TM gap above band 1 of a hexagonal photonic crystal of round rods, with plane group p3

Light in the plane of an infinite crystal obeys −∇²E = (2πν)² εE, for the field perpendicular to the plane, where ν is 1 over the vacuum wavelength. The cell is spanned by two unit vectors 120° apart. With centres in fractional coordinates, ε = 9 in discs of radius 0.09 centred at (1/6, 1/2), (1/3, 5/6) and (1/2, 2/3); ε = 9 in discs of radius 0.04 centred at (13/30, 1/3), (2/3, 0.1) and (0.9, 17/30); and ε = 1 elsewhere. Bound max ν₁(k) and min ν₂(k) over the Brillouin zone.

Bounds, including that on |k|, are rounded outwards (lower ones down, upper ones up). So are the percentages that bound gap/midgap, which come from the printed bounds on ν.

Wave vectors are listed in the reciprocal basis, so exp(2πi G·r) is periodic for integers G = (h, j), and |G|² = (4/3)[h² + hj + j²]. The discs fill f = 3×π×0.09²/(√3/2) ≈ 0.088151 and 3×π×0.04²/(√3/2) ≈ 0.017412 of the cell. So ε has mean 1.845 and Fourier coefficients 8 × Σ f F S, where F = 2J₁(x)/x at x = 2π|G| × radius, and S is the mean of exp(−2πi G·r) over the centres. These are the first few, with each entry calculated from unrounded values:

G | G² | x | F | S | coefficient
(1, 0) | 4/3 | 0.65, 0.29 | 0.948, 0.990 | −0.333 − 0.577i, −0.202 + 0.349i | −0.251 − 0.338i
(1, 1) | 4 | 1.13, 0.50 | 0.848, 0.969 | 0.167 − 0.289i, −0.256 + 0.594i | 0.065 − 0.093i
(2, 0) | 16/3 | 1.31, 0.58 | 0.801, 0.958 | 0, 0.159 + 0.276i | 0.021 + 0.037i
(1, 2) | 28/3 | 1.73, 0.77 | 0.671, 0.928 | 0.667, 0.819 − 0.018i | 0.421 − 0.002i
(2, 1) | 28/3 | 1.73, 0.77 | 0.671, 0.928 | −0.333 + 0.577i, −0.425 − 0.700i | −0.213 + 0.182i
(3, 0) | 12 | 1.96, 0.87 | 0.591, 0.908 | −0.333, 0.127 | −0.123
(2, 2) | 16 | 2.26, 1.01 | 0.483, 0.879 | −0.5 − 0.866i, −0.348 + 0.274i | −0.213 − 0.262i

Write [g] for a function's matrix in the kept plane waves. Ritz's method, with [ε], gives upper bounds. By Cauchy–Schwarz, multiplication by a positive g is at least the operator that is [1/g]⁻¹ on those waves and 0 on the rest. Apply that to g = c − ε, with a constant c > 9. The omitted waves then decouple and see ε = c. So replacing [ε] by c − [1/g]⁻¹ gives lower bounds, so long as each omitted wave has |k + G|² ≥ cν².

For example, at k = (1/2, 0) keep the two waves with |k + G|² = 1/3, the next having 1. The better standing wave puts 0.1056 + 0.0526 of its square in the discs, so its Ritz value is ν² ≈ (1/3)/(0.1582×9 + 0.8418×1), and ν₁ ≤ 0.384. For ν = 0.284, c ≈ 12.40, and the replacement's larger eigenvalue is c − 1/(0.1582×0.29412 + 0.8418×0.087719) ≈ 4.092, at most |k|²/ν² ≈ 4.133. So ν₁ ≥ 0.284 there.

Symmetry and time reversal leave 1/6 of the zone, a triangle with corners Γ = (0, 0), K′ = (2/3, −1/3) and K = (1/3, 1/3). There |k| ≤ 0.667, so c = (least omitted |G| − 0.667)²/0.72², rounded down, serves up to ν = 0.72. Where a coarse search puts the edges:

waves | next G² | c | ν₁ at K′ | ν₂ at M = (1/2, 0) | time
13 | 16/3 | 5.2 | ≤ 0.399, no lower bound | ≤ 0.475, no lower bound | 4 ms
43 | 52/3 | 23.5 | [0.374, 0.393] | [0.449, 0.469] | 11 ms
121 | 48 | 75.6 | [0.3888, 0.3912] | [0.4640, 0.4667] | 52 ms
349 | 388/3 | 221 | [0.39059, 0.39105] | [0.46597, 0.46640] | 0.7 s

With 349 waves, the symmetry points and corners have:

k | vacuum ν² | ν₁ | ν₂
Γ | 0, 4/3 (×6) | [0.000, 0.001] | [0.673, 0.675]
M = (1/2, 0) | 1/3 (×2) | [0.363, 0.364] | [0.465, 0.467]
K′ | 4/9 (×3) | [0.390, 0.392] | [0.518, 0.519]

The quadratic form is convex in k. So on a triangle, the top Ritz value in the centre's lowest state is greatest at a corner, and bounds ν₁ from above. Five triangles give ν₁ ≤ 0.4431:

corners | its ν there
Γ, (1/3, −1/6), (1/6, 1/6) | 0.0166, 0.2429, 0.2429
(1/6, 1/6), (1/3, −1/6), (1/3, 1/12) | 0.2406, 0.2407, 0.3142
(1/6, 1/6), (1/3, 1/12), (1/4, 1/4) | 0.2440, 0.3110, 0.3488
(1/4, 1/4), (1/3, 1/12), K | 0.3465, 0.3214, 0.4260
(1/3, −1/6), K′, K | 0.2659, 0.4407, 0.4431

For ν₂, take the lower-bound form, replace it by its tangent in k at the centre, and add a large penalty, of rank one, on its own lowest state there. The least eigenvalue is then at most ν₂², and concave in k, so it's least at a corner. Five triangles give ν₂ ≥ 0.4277, as the worst cell keeps the better bound that the same test gave on a larger cell, from which it was cut:

corners | its ν there | bound kept from a larger cell
Γ, (1/3, −1/6), (1/6, 1/6) | 0.6667, 0.5586, 0.5586 | –
(1/6, 1/6), (1/3, −1/6), K | 0.5671, 0.5383, 0.4319 | –
(1/3, −1/6), (1/2, −1/4), (1/2, 0) | 0.5607, 0.5140, 0.4183 | 0.4277 on (1/3, −1/6), K′, (1/2, 0)
(1/3, −1/6), (1/2, 0), K | 0.5285, 0.4420, 0.4440 | –
(1/2, −1/4), K′, (1/2, 0) | 0.5080, 0.4965, 0.4345 | –

Now bisect the worst cell repeatedly, each half keeping its parent's bound if that is better.

triangles | max ν₁ ≤ | min ν₂ ≥ | gap/midgap ≥ | time
1 + 1 | 0.4645 | 0.3936 | not proved | 0.3 s
5 + 5 | 0.4431 | 0.4277 | not proved | 2.1 s
20 + 20 | 0.3950 | 0.4604 | 15.2% | 8.8 s
80 + 80 | 0.3911 | 0.4659 | 17.4% | 38 s

So 0.3911 < ν < 0.4659 has no TM mode. Conversely ν₁ ≥ 0.39059 at K′ and ν₂ ≤ 0.4664 at M = (1/2, 0), which encloses both edges and limits the ratio to 17.7%. Before rounding, the cutoff's uncertainty in those two levels makes up nearly all of the enclosures' combined width. The Ritz states of ν₁ at K and ν₂ at M = (1/2, 0) hold 77% and 45% of their electric energy where ε = 9.

TE modes fill this gap: band 1 runs from 0 at Γ to above 0.579 at K′.

With 151 waves and other sizes:

radius | max ν₁ | min ν₂
0.075, 0.025 | [0.433, 0.437] | [0.502, 0.506]
0.085, 0.035 | [0.402, 0.406] | [0.476, 0.480]
0.095, 0.045 | [0.374, 0.378] | [0.450, 0.454]
0.105, 0.055 | [0.350, 0.354] | [0.424, 0.427]

Raising ε anywhere lowers every frequency, so 0.406 < ν < 0.45 stays free of TM modes even if each radius errs independently by up to 0.005.